Sturmian bounds for LiH₅⁷⁺ as an uneven chain

Nuclei 1–6, of charges 1, 1, 1, 1, 3, 1, are fixed on the z axis at 0, 0.5, 1, 1.75, 2.5 and 3.25. An electron in ℝ³, at distances r₁, …, r₆ from them, has H = −½Δ − 1/r₁ − 1/r₂ − 1/r₃ − 1/r₄ − 3/r₅ − 1/r₆ in atomic units. We enclose its ground energy E.

Bounds are rounded outwards (lower ones down, upper ones up), and the ratios Mv/v up for E's lower bound and down for its upper one. Gaps and percentages of −E come from the printed bounds.

The point group is C∞v, and no two sites are equivalent. The table gives the distances Rᵢⱼ, the potential of the other charges Zⱼ, and ⟨H⟩ (rounded up) in each nucleus's own 1s orbital. Distances, overlaps and matrices are shown rounded, but used unrounded.
site | to 1 | to 2 | to 3 | to 4 | to 5 | to 6 | Σ Zⱼ/Rᵢⱼ | 1s energy
1 | 0 | 0.5 | 1 | 1.75 | 2.5 | 3.25 | 5.08 | −4.12
2 | 0.5 | 0 | 0.5 | 1.25 | 2 | 2.75 | 6.66 | −4.72
3 | 1 | 0.5 | 0 | 0.75 | 1.5 | 2.25 | 6.78 | −5.11
4 | 1.75 | 1.25 | 0.75 | 0 | 0.75 | 1.5 | 7.37 | −5.51
5 | 2.5 | 2 | 1.5 | 0.75 | 0 | 0.75 | 4.23 | −8.63
6 | 3.25 | 2.75 | 2.25 | 1.5 | 0.75 | 0 | 5.78 | −4.61
Site 5 gives E ≤ −8.63, and merging all 8 units of charge gives E ≥ −32.

In the inner product of −½Δ + k²/2, k/rᵢ = Σₙ Pᵢₙ/n, where Pᵢₙ projects on the n² Sturmians of shell n about site i (hydrogen orbitals, all with exponent k). So H ≥ −k²/2 exactly when K = Σ ZᵢPᵢₙ/n is at most k (Birman–Schwinger). Past shell N, replacing 1/n by 1/(N+1) raises K and gives a lower bound on E, while replacing it by 0 gives an upper bound. As Σₙ Pᵢₙ = 1, either leaves a finite matrix.

For N = 1, K ≤ 4 + ½Σ ZᵢPᵢ₁, and that sum's nonzero eigenvalues are those of Mᵢⱼ = S(Rᵢⱼ)Zⱼ, with the overlap S(R) = (1+kR)e^(−kR). For a positive v, the top one lies between the least and greatest (Mv)ᵢ/vᵢ (Collatz–Wielandt). At k = 5.6, S(0.5) = 0.231, S(0.75) = 0.078, S(1) = 0.024, S(1.25) = 0.0073, S(1.5) = 0.0021, S(1.75) = 0.00060 and the rest are under 0.0005. Here are M and a v:
M | 1 | 2 | 3 | 4 | 5 | 6 | v | Mv/v
1 | 1 | 0.231 | 0.024 | 0.001 | <0.001 | <0.001 | 1 | 1.257
2 | 0.231 | 1 | 0.231 | 0.007 | 0.001 | <0.001 | 1 | 1.470
3 | 0.024 | 0.231 | 1 | 0.078 | 0.006 | <0.001 | 1 | 1.340
4 | 0.001 | 0.007 | 0.078 | 1 | 0.234 | 0.002 | 1 | 1.322
5 | <0.001 | <0.001 | 0.002 | 0.078 | 3 | 0.078 | 1 | 3.159
6 | <0.001 | <0.001 | <0.001 | 0.002 | 0.234 | 1 | 1 | 1.237
So K ≤ 4 + 3.159/2 ≤ 5.6, and E ≥ −15.68.
For the upper bound, K ≥ Σ ZᵢPᵢ₁. At k = 3.2, S(0.5) = 0.525, S(0.75) = 0.308, S(1) = 0.171, S(1.25) = 0.092, S(1.5) = 0.048, S(1.75) = 0.024, S(2) = 0.012, S(2.25) = 0.0061, S(2.5) = 0.0030, S(2.75) = 0.0015 and the rest are under 0.0005. Here are M and a v:
M | 1 | 2 | 3 | 4 | 5 | 6 | v | Mv/v
1 | 1 | 0.525 | 0.171 | 0.024 | 0.009 | <0.001 | 0 | –
2 | 0.525 | 1 | 0.525 | 0.092 | 0.037 | 0.001 | 0 | –
3 | 0.171 | 0.525 | 1 | 0.308 | 0.143 | 0.006 | 0 | –
4 | 0.024 | 0.092 | 0.308 | 1 | 0.925 | 0.048 | 1 | 3.823
5 | 0.003 | 0.012 | 0.048 | 0.308 | 3 | 0.308 | 3 | 3.205
6 | <0.001 | 0.001 | 0.006 | 0.048 | 0.925 | 1 | 1 | 3.823
So K reaches 3.205 ≥ 3.2, and E ≤ −5.12.

More shells, with k tuned, give these bounds in interval arithmetic. Only functions invariant under C∞v are needed, as the ground state is positive.
N | functions | tail 8/(N+1) | lower | upper | gap/(−E) | time
1 | 6 | 4 | −15.2 | −5.3 | 114% | 30 ms
2 | 18 | 8/3 | −11.4 | −6.4 | 57% | 20 ms
3 | 36 | 2 | −9.98 | −7.23 | 32% | 30 ms
4 | 60 | 8/5 | −9.39 | −7.71 | 19% | 30 ms
6 | 126 | 8/7 | −8.96 | −8.30 | 7.6% | 40 ms
8 | 216 | 8/9 | −8.84 | −8.54 | 3.4% | 70 ms
12 | 468 | 8/13 | −8.768 | −8.671 | 1.1% | 0.2 s
16 | 816 | 8/17 | −8.749 | −8.703 | 0.53% | 0.7 s
20 | 1260 | 8/21 | −8.742 | −8.716 | 0.30% | 1.8 s
From N = 12 to 20 the gap falls like N^−2.6. The upper bound passes site 5's −8.63 by N = 12. An uncertified Ritz calculation in 303 Gaussians gives −8.731.

A cut only misprices the weight beyond it. Here, uncertified, are the N = 20 trial state's weights ⟨Pᵢₙ⟩ in percent, the Gaussians' ⟨1/rᵢ⟩ = −∂E/∂Zᵢ, and the same derivative of the N = 2 lower bound.
site | n=1 | 2 | 3 | 4 | 5 | 6 | 7 | 8 | 9 | n>9 | ⟨1/rᵢ⟩ | at N=2
1 | <0.1 | 0.1 | 0.6 | 2.8 | 8.9 | 17.6 | 19.5 | 12.5 | 8.1 | 29.9 | 0.415 | 1.47
2 | 0.1 | 0.7 | 3.4 | 11.1 | 21.3 | 20.9 | 11.5 | 7.4 | 4.9 | 18.7 | 0.526 | 1.47
3 | 0.8 | 4.1 | 14.6 | 26.0 | 21.5 | 9.8 | 6.3 | 3.7 | 2.7 | 10.5 | 0.717 | 1.48
4 | 13.8 | 33.1 | 31.2 | 9.1 | 4.7 | 2.2 | 1.3 | 0.9 | 0.6 | 3.1 | 1.43 | 1.71
5 | 88.4 | 9.9 | 1.4 | 0.2 | 0.1 | <0.1 | <0.1 | <0.1 | <0.1 | <0.1 | 3.02 | 4.38
6 | 7.4 | 29.2 | 36.2 | 13.9 | 4.9 | 2.3 | 1.4 | 1.0 | 0.6 | 3.1 | 1.26 | 1.71
So ⟨−½Δ⟩ ≈ −8.731 + 0.415 + 0.526 + 0.717 + 1.43 + 3×3.02 + 1.26 ≈ 4.7. Cutting only some sites from 16 shells to 2 drops the lower bound from −8.749 to −9.444 for {1} (8.0% of −E), −9.341 for {2} (6.8%), −9.180 for {3} (4.9%), −8.884 for {6} (1.5%), −8.868 for {4} (1.4%) and −8.755 for {5} (0.069%).

Taking one nucleus away, with the others fixed, releases its repulsion less the rise in E:
removed | N | new E | repulsion lost | net energy released
1 | 16 | [−8.329, −8.301] | [5.079, 5.080] | [4.638, 4.693]
2 | 16 | [−8.224, −8.189] | [6.663, 6.664] | [6.110, 6.172]
3 | 16 | [−8.047, −8.005] | [6.777, 6.778] | [6.040, 6.109]
4 | 16 | [−7.405, −7.355] | [7.371, 7.372] | [5.984, 6.061]
5 | 16 | [−4.3489, −4.3452] | 12.7 | [8.303, 8.333]
6 | 16 | [−7.555, −7.512] | [5.782, 5.783] | [4.552, 4.622]
Losing nucleus 5 provably releases most among these.